A one-dimensional mixture of one Bose gas and three Fermi gases with contact repulsion

Spinless particles fill an infinite line, with ħ = 1, total density 1 and pair potentials λc δ(x − x′). We bound the ground-state energy per particle, E, at λ = 0.05, 0.1, 0.5 and 5.

Species | Density | Mass | c with A | c with B | c with C | c with D
A (boson) | 0.5 | 1 | 5 | 1 | 1 | 2
B (fermion) | 0.3 | 4 | 1 | – | 1 | 0
C (fermion) | 0.1 | 1 | 1 | 1 | – | 1
D (fermion) | 0.1 | 5 | 2 | 0 | 1 | –

Bounds on E and e(γ) are rounded outwards (lower ones down, upper ones up). Gaps come from the printed numbers.

A Lieb–Liniger gas of density n, inverse mass μ and coupling g has the energy density μn³e(γ)/2, with γ = g/(μn). Here e rises from γ at weak coupling to π²/3, and is enclosed from its integral equation, at the unrounded γ. The lowest state of any symmetry is bosonic, so this is a lower bound for any set of species that share μ and g. Split H into such pieces, where the μ's of those that hold a species add to at most its 1/mass, and the g's of those that hold a pair to at most its λc. The pieces' energies add to a lower bound. Like fermions never meet, so their coupling counts as ∞.

λ | Piece | n | μ | g | γ | e(γ) ≥ | Energy
0.05 | ABC | 0.9 | 0.062 | 0.05 | 0.896 | 0.58717 | 0.01327
0.05 | AD | 0.6 | 0.2 | 0.1 | 0.833 | 0.55472 | 0.01198
0.05 | A | 0.5 | 0.738 | 0.1 | 0.271 | 0.21585 | 0.00996
0.05 | B | 0.3 | 0.188 | ∞ | ∞ | 3.2898 | 0.00835
0.05 | C | 0.1 | 0.938 | ∞ | ∞ | 3.2898 | 0.00154
So E ≥ 0.0451. Unused coupling: CD 0.05.
0.1 | ABC | 0.9 | 0.12 | 0.1 | 0.926 | 0.6023 | 0.02634
0.1 | AD | 0.6 | 0.2 | 0.185 | 1.54 | 0.8791 | 0.01899
0.1 | A | 0.5 | 0.68 | 0.215 | 0.632 | 0.4445 | 0.01889
0.1 | B | 0.3 | 0.13 | ∞ | ∞ | 3.289 | 0.00577
0.1 | C | 0.1 | 0.88 | ∞ | ∞ | 3.289 | 0.00145
So E ≥ 0.0714. Unused coupling: AD 0.015, CD 0.1.
0.5 | ABC | 0.9 | 0.25 | 0.5 | 2.22 | 1.124 | 0.1024
0.5 | AD | 0.6 | 0.2 | 0.73 | 6.08 | 1.929 | 0.0417
0.5 | A | 0.5 | 0.55 | 1.27 | 4.62 | 1.703 | 0.0585
0.5 | C | 0.1 | 0.75 | ∞ | ∞ | 3.289 | 0.0012
So E ≥ 0.203. Unused coupling: AD 0.27, CD 0.5.
5 | ABC | 0.9 | 0.25 | 4.1 | 18.2 | 2.677 | 0.2439
5 | ACD | 0.7 | 0.1 | 0.9 | 12.9 | 2.478 | 0.0425
5 | AD | 0.6 | 0.0996 | 4 | 66.9 | 3.101 | 0.0334
5 | A | 0.5 | 0.5504 | 16 | 58.1 | 3.074 | 0.1057
5 | C | 0.1 | 0.65 | ∞ | ∞ | 3.289 | 0.0011
5 | D | 0.1 | 0.0004 | ∞ | ∞ | 3.289 | 7×10⁻⁷
So E ≥ 0.426. Unused coupling: AB 0.9, AD 5.1, BC 0.9, CD 4.1.

From above, a group of species shares one Lieb–Liniger wavefunction, with μ averaged over its particles and g over its pairs. Groups that overlap are independent, and add the mean field λc n n′ for each two of their species. Separate domains divide the line; n is then the density inside one, and its energy is weighted by its share.

λ | Group | Domain (share) | n | μ | g | γ | e(γ) ≤ | Energy
0.05 | A | 1 (1) | 0.5 | 1 | 0.25 | 0.500 | 0.3660 | 0.02288
0.05 | B | 1 (1) | 0.3 | 0.25 | ∞ | ∞ | 3.290 | 0.01110
0.05 | C | 1 (1) | 0.1 | 1 | ∞ | ∞ | 3.290 | 0.00165
0.05 | D | 1 (1) | 0.1 | 0.2 | ∞ | ∞ | 3.290 | 0.00033
Mean field adds 0.01700, so E ≤ 0.0530.
0.1 | A | 1 (1) | 0.5 | 1 | 0.5 | 1.00 | 0.6393 | 0.03996
0.1 | B | 1 (1) | 0.3 | 0.25 | ∞ | ∞ | 3.290 | 0.01110
0.1 | C | 1 (1) | 0.1 | 1 | ∞ | ∞ | 3.290 | 0.00165
0.1 | D | 1 (1) | 0.1 | 0.2 | ∞ | ∞ | 3.290 | 0.00033
Mean field adds 0.03400, so E ≤ 0.0871.
0.5 | A | 1 (1) | 0.5 | 1 | 2.5 | 5.00 | 1.769 | 0.1106
0.5 | B | 1 (1) | 0.3 | 0.25 | ∞ | ∞ | 3.290 | 0.0111
0.5 | C | 1 (1) | 0.1 | 1 | ∞ | ∞ | 3.290 | 0.0016
0.5 | D | 1 (1) | 0.1 | 0.2 | ∞ | ∞ | 3.290 | 0.0003
Mean field adds 0.1700, so E ≤ 0.294.
5 | A | 1 (0.62) | 25/31 | 1 | 25 | 31.0 | 2.905 | 0.4723
5 | B | 2 (0.25) | 1.2 | 0.25 | ∞ | ∞ | 3.290 | 0.1777
5 | D | 2 (0.25) | 0.4 | 0.2 | ∞ | ∞ | 3.290 | 0.0053
5 | C | 3 (0.13) | 10/13 | 1 | ∞ | ∞ | 3.290 | 0.0973
So E ≤ 0.753.

Method | λ = 0.05 | λ = 0.1 | λ = 0.5 | λ = 5
E ≥, pieces of one species (0.08 s per λ) | 0.0359 | 0.0530 | 0.123 | 0.203
E ≥, pieces of up to two species (0.09 s) | 0.0442 | 0.0700 | 0.193 | 0.402
E ≥, pieces of up to three species (0.1 s) | 0.0451 | 0.0714 | 0.203 | 0.426
E ≥, pieces of up to four species (0.1 s) | 0.0451 | 0.0714 | 0.203 | 0.426
E ≤, all independent | 0.0530 | 0.0871 | 0.294 | 1.904
E ≤, one group | 1.1433 | 1.1433 | 1.144 | 1.144
E ≤, all apart | 0.2281 | 0.3008 | 0.576 | 0.927
E ≤, best grouping | 0.0530 | 0.0871 | 0.294 | 0.753
best gap/upper bound | 15% | 18% | 31% | 43%